Testing a local energy checked on a grid for a three-term power-law potential in two dimensions

(a) A particle in two dimensions has H = −∇² + V with V = r⁴/4 + 4r³ − 6/r (ħ²/2m = 1). E₀ is its lowest energy. The ground state has no node, so work among radial states. Here ∇²ψ = ψ″ + ψ′/r, with weight r. Let C be the least value of Hξ/ξ at r = 1/2, 1, 3/2 and 2, where ξ > 0 has −ξ′/ξ = r² + 1. Prove or refute the claim E₀ ≥ C.
(b) A particle in two dimensions has H = −∇² + V with V = r⁴/4 + 4r³ − 6/r (ħ²/2m = 1). E₀ is its lowest energy with angular momentum ℓ = 1. Writing ψ = re^(iθ)f(r) makes f a radial function in 4 dimensions, with ∇²f = f″ + 3f′/r and weight r³. Let C be the least value of Hξ/ξ at r = 1/2, 1, 3/2 and 2, where ξ > 0 stands for f and has −ξ′/ξ = 8r/3 + 2/3. Prove or refute the claim E₀ ≥ C.
(c) A particle in two dimensions has H = −∇² + V with V = r⁴/4 + 4r³ − 6/r (ħ²/2m = 1). E₀ is its lowest energy with angular momentum ℓ = 3. Writing ψ = r³e^(3iθ)f(r) makes f a radial function in 8 dimensions, with ∇²f = f″ + 7f′/r and weight r⁷. Let C be the least value of Hξ/ξ at r = 1/2, 1, 3/2 and 2, where ξ > 0 stands for f and has −ξ′/ξ = 3r + 1/(3r). Prove or refute the claim E₀ ≥ C.

Bounds are rounded outwards (lower ones down, upper ones up), and in the proof C is rounded towards E₀. Gaps and percentages come from the rounded numbers as printed.

(a) The local energy is r⁴/4 + 4r³ − 6/r + (3r + 1/r) − (r⁴ + 2r² + 1) = −3r⁴/4 + 4r³ − 2r² + 3r − 1 − 5/r, with the values
  r = 1/2: −3/64 + 1/2 − 1/2 + 3/2 − 1 − 10 = −611/64
  r = 1: −3/4 + 4 − 2 + 3 − 1 − 5 = −7/4
  r = 3/2: −243/64 + 27/2 − 9/2 + 9/2 − 1 − 10/3 = 1031/192
  r = 2: −12 + 32 − 8 + 6 − 1 − 5/2 = 29/2
so C = −611/64 > −9.5469. But at r = 1/6 it is −1/1728 + 1/54 − 1/18 + 1/2 − 1 − 30 = −52769/1728, which is lower, so Barta's inequality with ξ does not give C.

The state ψ = e^(−ar) has ⟨rⁿ⁺¹⟩/⟨rⁿ⟩ = (n + 2)/(2a), and kinetic energy a². So ⟨H⟩ = a² + 15/(8a⁴) + 12/a³ − 12a, which has a minimum near a = 6.01, and a = 6 gives E₀ ≤ 36 + 5/3456 + 1/18 − 72 < −35.9429. That is less than C, so the claim is false.

A valid lower bound. For real W(r), integrating ‖ψ′ + Wψ‖² by parts gives H = A†A + U, with A = d/dr + W and U = V + div W − W², where div W = W′ + W/r (it is enough to treat ψ that vanish near r = 0). As A†A ≥ 0, E₀ ≥ inf U, and a number lies under U if the difference can be written with no negative term. With W = a, U = r⁴/4 + 4r³ − a² + (a − 6)/r, and inf U is largest near a = 6.00. For W = 6,
  div W = 6/r and W² = 36
  U = r⁴/4 + 4r³ − 36
  U + 36 = r⁴/4 + 4r³ ≥ 0
so E₀ ≥ −36.

So −36.0000 ≤ E₀ ≤ −35.9429, a gap of 0.16% of the kinetic energy (36.2). Numerically (uncertified) E₀ ≈ −35.94371. On the same scale the lower bound misses it by 0.16%, and the upper by 0.0022%. C ≈ −9.54688 lies above the numerical E₀ by 73% of that scale.

(b) The local energy is r⁴/4 + 4r³ − 6/r + (32/3 + 2/r) − (64r²/9 + 32r/9 + 4/9) = r⁴/4 + 4r³ − 64r²/9 − 32r/9 + 92/9 − 4/r, with the values
  r = 1/2: 1/64 + 1/2 − 16/9 − 16/9 + 92/9 − 8 = −157/192
  r = 1: 1/4 + 4 − 64/9 − 32/9 + 92/9 − 4 = −7/36
  r = 3/2: 81/64 + 27/2 − 16 − 16/3 + 92/9 − 8/3 = 569/576
  r = 2: 4 + 32 − 256/9 − 64/9 + 92/9 − 2 = 26/3
so C = −157/192 > −0.818. But at r = 1/4 it is 1/1024 + 1/16 − 4/9 − 8/9 + 92/9 − 16 = −64951/9216, which is lower, so Barta's inequality with ξ does not give C.

The state f = e^(−a²r²/2) has ⟨rⁿ⁺²⟩/⟨rⁿ⟩ = (n + 4)/(2a²) and ⟨r⟩ = 3√π/(4a), and kinetic energy 2a². So ⟨H⟩ = 2a² + 3/(2a⁴) + 15√π/(2a³) − 3√π·a, which has a minimum near a = 2.00, and a = 2 gives E₀ ≤ 8 + 3/32 + 15√π/16 − 6√π = 259/32 − 81√π/16 < −0.879. That is less than C, so the claim is false.

A valid lower bound. For real W(r), integrating ‖f′ + Wf‖² by parts gives H = A†A + U, with A = d/dr + W and U = V + div W − W², where div W = W′ + 3W/r (it is enough to treat f that vanish near r = 0). With W = kr + b + a/r, U = r⁴/4 + 4r³ − k²r² − 2bkr − 2ak − b² + 4k + (−2ab + 3b − 6)/r + (2a − a²)/r², and inf U is largest near a = 0.115, b = 1.39 and k = 1.86. For W = 15r/8 + 11/8 + 1/(8r),
  div W = 15/2 + 33/(8r) + 1/(4r²) and W² = 225r²/64 + 165r/32 + 151/64 + 11/(32r) + 1/(64r²)
  U = r⁴/4 + 4r³ − 225r²/64 − 165r/32 + 329/64 − 71/(32r) + 15/(64r²)
  r²(U + 38/25) = r⁶/4 + 4r⁵ − 225r⁴/64 − 165r³/32 + 10657r²/1600 − 71r/32 + 15/64 = (r − 1/4)²[(r − 3/4)²(r²/4 + 9r/2 + 73/64) + 4(r − 223/256)² + 567/409600] + 237r/51200 + 919/204800 ≥ 0
so E₀ ≥ −38/25 = −1.52.

So −1.520 ≤ E₀ ≤ −0.879, a gap of 7.6% of the kinetic energy (8.47). Numerically (uncertified) E₀ ≈ −1.1771. On the same scale the lower bound misses it by 4.0%, and the upper by 3.5%. C ≈ −0.8177 lies above the numerical E₀ by 4.2% of that scale.

(c) The local energy is r⁴/4 + 4r³ − 6/r + (24 + 2/r²) − (9r² + 2 + 1/(9r²)) = r⁴/4 + 4r³ − 9r² + 22 − 6/r + 17/(9r²), with the values
  r = 1/2: 1/64 + 1/2 − 9/4 + 22 − 12 + 68/9 = 9113/576
  r = 1: 1/4 + 4 − 9 + 22 − 6 + 17/9 = 473/36
  r = 3/2: 81/64 + 27/2 − 81/4 + 22 − 4 + 68/81 = 69233/5184
  r = 2: 4 + 32 − 36 + 22 − 3 + 17/36 = 701/36
so C = 473/36 < 13.139. But at r = 4/3 it is 64/81 + 256/27 − 16 + 22 − 9/2 + 17/16 = 16633/1296, which is lower, so Barta's inequality with ξ does not give C.

For real W(r), integrating ‖f′ + Wf‖² by parts gives H = A†A + U, with A = d/dr + W and U = V + div W − W², where div W = W′ + 7W/r (it is enough to treat f that vanish near r = 0). With W = kr² + br + a/r, U = (1/4 − k²)r⁴ + (4 − 2bk)r³ − b²r² + (9k − 2ak)r + 8b − 2ab − 6/r + (6a − a²)/r², and inf U is largest near a = 0.339, b = 2.39 and k = 0.475. For W = r²/2 + 47r/20 + 7/(20r),
  div W = 9r/2 + 94/5 + 21/(10r²) and W² = r⁴/4 + 47r³/20 + 2209r²/400 + 7r/20 + 329/200 + 49/(400r²)
  U = 33r³/20 − 2209r²/400 + 83r/20 + 3431/200 − 6/r + 791/(400r²)
  r²(U − 267/20) = 33r⁵/20 − 2209r⁴/400 + 83r³/20 + 761r²/200 − 6r + 791/400 = (r − 3/4)²[(r − 3/2)²(33r/20 + 361/400) + (r − 6/5)² + 73r/1600 + 157/6400] + 9r/5120 + 47/4096 ≥ 0
so E₀ ≥ 267/20 = 13.35. That exceeds C, so the claim is true here.

Upper bound. The mean energy of any trial state is at least E₀. The state f = e^(−a²r²/2) has ⟨rⁿ⁺²⟩/⟨rⁿ⟩ = (n + 8)/(2a²) and ⟨r⟩ = 35√π/(32a), and kinetic energy 4a². So ⟨H⟩ = 4a² + 5/a⁴ + 315√π/(16a³) − 15√π·a/8, which has a minimum near a = 1.80, and a = 9/5 gives E₀ ≤ 324/25 + 3125/6561 + 4375√π/1296 − 27√π/8 < 13.438.

So 13.350 ≤ E₀ ≤ 13.438, a gap of 0.68% of the kinetic energy (12.9). Numerically (uncertified) E₀ ≈ 13.4316. On the same scale the lower bound misses it by 0.63%, and the upper by 0.050%. C ≈ 13.1389 lies below the numerical E₀ by 2.3% of that scale.